A massless particle in a potential that changes its power: local-energy bounds for a nonlocal operator

In the continuum in three dimensions (ħ = c = 1), H = |p| + V(r), where |p| = √(−∇²) and V = 0.5(1 + r²)^(3/4). Bound the lowest level E for ℓ = 0, ℓ = 1 and ℓ = 3. Gaps are relative to the kinetic energy.

Bounds are rounded outwards (lower ones down, upper ones up). Gaps come from the printed numbers.

Dividing out r^ℓ turns each sector into the radial problem in D = 3 + 2ℓ dimensions. The kernel of |p| is negative off the diagonal, so Barta's inequality survives: E ≥ inf L, with L = V + (|p|ψ)/ψ, for any positive ψ. Take ψ = z^h Q(z), with z = a²/(a² + r²), h = (D + 1)/2 and a polynomial Q. Since z^h is the Poisson kernel, |p| acts on it by a derivative in a, and further derivatives give |p|z^(h+j) = z^h Tⱼ(z)/a, with T₀ = 2hz − 1 and Tⱼ₊₁ = Tⱼ + [Tⱼ/2 − (1 − z)(hTⱼ + zTⱼ′)]/(h + j). For each number of terms, a is chosen anew and linear programs choose Q, which is rounded to integers, and interval arithmetic proves each infimum. The tables show L at a few radii, the Ritz upper bound from the same functions, and the gap between the two bounds.

For ℓ = 0, D = 3, and the recursion starts with T₀ = −1 + 4z, T₁ = −1/4 − 2z + 6z², T₂ = −1/8 − z/2 − 3z² + 8z³ and T₃ = −5/64 − z/4 − 3z²/4 − 4z³ + 10z⁴.
- a = 2 and Q = 1 give L = V + (−1 + 4z)/2 ≥ 1.94, tightest at r ≈ 1.0. This ψ has ⟨|p|⟩ = 3/4 and ⟨V⟩ ≈ 1.5473.
- a = 2.5 and Q = 1 + 3097z give L = V + (−3101 − 24760z + 74328z²)/(10Q) ≥ 1.991, tightest at r ≈ 0.81.
- a = 3 and Q = 3 − 18z + 35z² give L = V + (−23 + 244z − 1704z² + 2240z³)/(24Q) ≥ 2.0753, tightest at r ≈ 1.3.
- a = 3 and Q = 6 − 34z + 63z² − 3z³ give L = V + (−329 + 3920z − 25008z² + 33024z³ − 1920z⁴)/(192Q) ≥ 2.0762, tightest at r ≈ 1.4.
- a = 2.5 and Q = 157 − 1387z + 4784z² − 3200z³ + 241z⁴ + 312z⁵ give L ≥ 2.07861, tightest at r ≈ 0.80 and 1.7.
terms | L(0.25) | L(0.8) | L(1.5) | L(3) | L(8) | lower | upper | gap | lower bound's time
1 | 1.99 | 1.95 | 1.99 | 2.93 | 11.06 | 1.94 | 2.298 | 35% | 9 ms
2 | 1.998 | 1.991 | 2.039 | 2.752 | 9.741 | 1.991 | 2.0932 | 10% | 0.1 s
3 | 2.0775 | 2.0777 | 2.0759 | 2.0996 | 10.982 | 2.0753 | 2.08100 | 0.56% | 0.1 s
4 | 2.0772 | 2.0785 | 2.0763 | 2.0819 | 11.136 | 2.0762 | 2.07992 | 0.37% | 0.2 s
6 | 2.08028 | 2.07868 | 2.07884 | 2.08392 | 10.535 | 2.07861 | 2.07970 | 0.11% | 0.2 s
With up to eight terms Ritz reaches 2.07970, which leaves a gap of 0.11% of the kinetic energy, itself about 1.01.

For ℓ = 1, D = 5, and the recursion starts with T₀ = −1 + 6z, T₁ = −1/6 − 2z + 8z², T₂ = −1/16 − 3z/8 − 3z² + 10z³ and T₃ = −1/32 − 3z/20 − 3z²/5 − 4z³ + 12z⁴.
- a = 2 and Q = 1 give L = V + (−1 + 6z)/2 ≥ 2.62, tightest at r ≈ 1.6. This ψ has ⟨|p|⟩ = 5/4 and ⟨V⟩ ≈ 1.5949.
- a = 2.5 and Q = 1 + 3514z give L = V + (−3520 − 42132z + 168672z²)/(15Q) ≥ 2.671, tightest at r ≈ 1.6.
- a = 3 and Q = 1 − 8z + 19z² give L = V + (−41 + 714z − 5808z² + 9120z³)/(144Q) ≥ 2.726, tightest at r ≈ 1.8.
- a = 3 and Q = 32 − 196z + 383z² − 114z³ give L = V + (−2365 + 54897z − 317832z² + 514320z³ − 164160z⁴)/(360Q) ≥ 2.7443, tightest at r ≈ 1.7.
- a = 3 and Q = 1 + 3222z − 22960z² + 61471z³ − 50537z⁴ + 14668z⁵ give L ≥ 2.74808, tightest at r ≈ 0, 1.6 and 3.0.
terms | L(0.3) | L(1) | L(2) | L(4) | L(10) | lower | upper | gap | lower bound's time
1 | 2.97 | 2.74 | 2.67 | 4.29 | 15.55 | 2.62 | 2.845 | 16% | 7 ms
2 | 2.820 | 2.722 | 2.714 | 4.048 | 14.19 | 2.671 | 2.7548 | 5.9% | 0.1 s
3 | 2.802 | 2.764 | 2.730 | 2.860 | 15.69 | 2.726 | 2.7494 | 1.6% | 0.2 s
4 | 2.7464 | 2.7493 | 2.7457 | 2.954 | 15.97 | 2.7443 | 2.74931 | 0.35% | 0.2 s
6 | 2.74818 | 2.74811 | 2.74823 | 2.866 | 15.17 | 2.74808 | 2.748783 | 0.049% | 0.4 s
With up to eight terms Ritz reaches 2.748774, which leaves a gap of 0.049% of the kinetic energy, itself about 1.43.

For ℓ = 3, D = 9, and the recursion starts with T₀ = −1 + 10z, T₁ = −1/10 − 2z + 12z², T₂ = −1/40 − z/4 − 3z² + 14z³ and T₃ = −1/112 − z/14 − 3z²/7 − 4z³ + 16z⁴.
- a = 2.5 and Q = 1 give L = V + (−2 + 20z)/5 ≥ 3.7, tightest at r ≈ 1.9. This ψ has ⟨|p|⟩ = 9/5 and ⟨V⟩ ≈ 2.1425.
- a = 3 and Q = 1 − 16z + 156z² give L = V + (−11 + 10z − 2200z² + 7280z³)/(10Q) ≥ 3.764, tightest at r ≈ 2.2.
- a = 3 and Q = 6 − 52z + 137z² − 67z³ give L = V + (−2031 + 75340z − 563520z² + 1224160z³ − 600320z⁴)/(1680Q) ≥ 3.809, tightest at r ≈ 2.2 and 4.7.
- a = 3 and Q = 979 − 5270z + 237z² + 42414z³ − 56509z⁴ + 21650z⁵ give L ≥ 3.82493, tightest at r ≈ 3.7.
- With two terms the search removed under 15% of the error, so no bound is listed.
terms | L(0.4) | L(1.2) | L(2.5) | L(5) | L(12) | lower | upper | gap | lower bound's time
1 | 4.06 | 3.83 | 3.81 | 6.16 | 20.66 | 3.7 | 3.943 | 12% | 6 ms
3 | 4.077 | 3.911 | 3.789 | 5.400 | 18.13 | 3.764 | 3.8302 | 3.2% | 0.1 s
4 | 3.827 | 3.850 | 3.815 | 3.932 | 21.01 | 3.809 | 3.8270 | 0.86% | 0.2 s
6 | 3.8749 | 3.82651 | 3.82551 | 5.067 | 20.97 | 3.82493 | 3.82657 | 0.078% | 0.3 s
With up to eight terms Ritz reaches 3.82656, which leaves a gap of 0.078% of the kinetic energy, itself about 2.09.

The step from ℓ = 0 to ℓ = 1 is between 0.6683 and 0.6702.